A Landau-level droplet of nine bosons at L = 23 with Gaussian repulsion: bounds from smaller clusters

Nine bosons in the plane are restricted to one Landau level, with orbitals of angular momentum 0, 1, 2, … and total angular momentum L = 23, which leaves 887 states. A pair of relative angular momentum m (even) has the energy V_m = (9/10)^m, as for a Gaussian potential in the lowest level. Bound the least interaction energy E.

Bounds are rounded outwards (lower ones down, upper ones up), the certificate's constant down, and the first term of each S(x) up. Gaps come from the printed numbers.

The energy is Σ V_m n_m, where n_m ≥ 0 is the mean number of pairs with that m, so conditions on the n_m bound it from below. The m of the 36 pairs sum to 9/2 times the part of L that isn't in the centre of mass, so Σ m n_m ≤ 9·23/2 = 103.5, a mean m ≤ 23/8. The optimum, on the convex hull of V_m, is n₂ = 20.25 and n₄ = 15.75, with V₂ = 0.81 and V₄ = 0.6561, so E ≥ 20.25·0.81 + 15.75·0.6561 → 26.736.

The guiding-centre structure factor at wave number √x is a mean square. Averaged over directions, that says S(x) = 4.5 exp(x/2) + Σ n_m L_m(x) ≥ 0, with Laguerre's L_m. With the first term rounded up, that optimum has S(1.2) ≈ 8.2 + 20.25·(−0.680) + 15.75·(−0.546) ≈ −14.2. Imposing it at 19 points up to x = 5 gives 27.065, at n₀ ≈ 9.13, n₂ ≈ 2.00 and n₄ ≈ 24.88 (rounded afterwards). The rounded certificate is V_m ≥ 0.97235 − 0.075 m + 0.026 L_m(1) for m = 0, 2, …, 22, so E ≥ 36·0.97235 − 0.075·103.5 − 0.026·7.42 ≥ 27.049. The unrounded certificate, which isn't printed, proves the stronger 27.065.

Clusters give another bound. Let e_k(M) be the least energy of k particles with angular momentum M. Any k of the nine have the same energy per pair as the whole, and a mean internal M ≤ 23(k − 1)/8, so the lower convex hull of e_k over all M ≤ 23 bounds that energy. Only M near the mean are listed, but the hull also takes in the others, bounded by diagonalization or by the hull for k − 1.
k = 3, mean M ≤ 23/4: for M = 1 to 10, e₃ ≥ 3, 2.715, 2.5725, 2.4706, 2.3484, 2.2052, 2.1562, 2.0283, 1.8906, 1.8745. The one internal state at M = 3 has (3 V₀ + 9 V₂)/4. The hull rests on M = 3 and 6, so E ≥ (36/3)·[(1/12)·2.5725 + (11/12)·2.2052] ≥ 26.829.
k = 4, mean M ≤ 69/8: for M = 4 to 13, e₄ ≥ 5.24, 5.1221, 4.9162, 4.7583, 4.5919, 4.4695, 4.3241, 4.1853, 4.032, 3.9438. The hull rests on M = 8 and 12, so E ≥ (36/6)·[(27/32)·4.5919 + (5/32)·4.032] ≥ 27.026.
k = 5, mean M ≤ 23/2: for M = 7 to 16, e₅ ≥ 8.422, 8.1974, 8.011, 7.7983, 7.645, 7.4591, 7.2719, 7.1158, 6.927, 6.7989. The hull rests on M = 10 and 13, so E ≥ (36/10)·[(1/2)·7.7983 + (1/2)·7.2719] ≥ 27.126.
k = 6, mean M ≤ 115/8: for M = 10 to 19, e₆ ≥ 12.3121, 12.0856, 11.8278, 11.6659, 11.431, 11.1927, 10.991, 10.8037, 10.5702, 10.4379. The hull rests on M = 12 and 15, so E ≥ (36/15)·[(5/24)·11.8278 + (19/24)·11.1927] ≥ 27.180.
k = 7, mean M ≤ 69/4: for M = 13 to 22, e₇ ≥ 16.9805, 16.6819, 16.4747, 16.2161, 15.947, 15.7016, 15.462, 15.2391, 14.9695, 14.7939. The hull rests on M = 14 and 18, so E ≥ (36/21)·[(3/16)·16.6819 + (13/16)·15.7016] ≥ 27.232.
k = 8, mean M ≤ 161/8: for M = 16 to 23, e₈ ≥ 22.3592, 22.1305, 21.8317, 21.5169, 21.2471, 20.9608, 20.6813, 20.4306. The hull rests on M = 19 and 22, so E ≥ (36/28)·[(5/8)·21.5169 + (3/8)·20.6813] ≥ 27.261.

From above, the best single configuration, in the orbitals 2⁸ 7¹ (exponents are occupations), has n₀, n₂, …, n₁₄ ≈ 11.63, 9.00, 12.25, 0, 3.13, 0, 0, 0 and, from all its unrounded n_m, E ≤ 28.298. Diagonalization gives 9.42, 8.01, 13.17, 4.31, 0.99, 0.09, 0.004, 7×10⁻⁵ and E ≤ 27.300.
bound | largest matrix | E ≥ | gap/27.300 | time
pairs | 1 | 26.736 | 2.1% | –
pairs and S(x) | 1 | 27.065 | 0.86% | 4 ms
k = 3 | 14 | 26.829 | 1.7% | 10 ms
k = 4 | 84 | 27.026 | 1.0% | 30 ms
k = 5 | 164 | 27.126 | 0.64% | 30 ms
k = 6 | 454 | 27.180 | 0.44% | 0.1 s
k = 7 | 522 | 27.232 | 0.25% | 0.2 s
k = 8 | 764 | 27.261 | 0.14% | 0.4 s

For L = 20 to 25, the best of these methods, rerun at each L, put E in [28.206, 28.272], [27.890, 27.914], [27.575, 27.607], [27.261, 27.300], [26.947, 26.968], [26.633, 26.658]. So it falls strictly on reaching L = 21, 22, 23, 24 and 25, where the lowest state can't be a centre-of-mass excitation.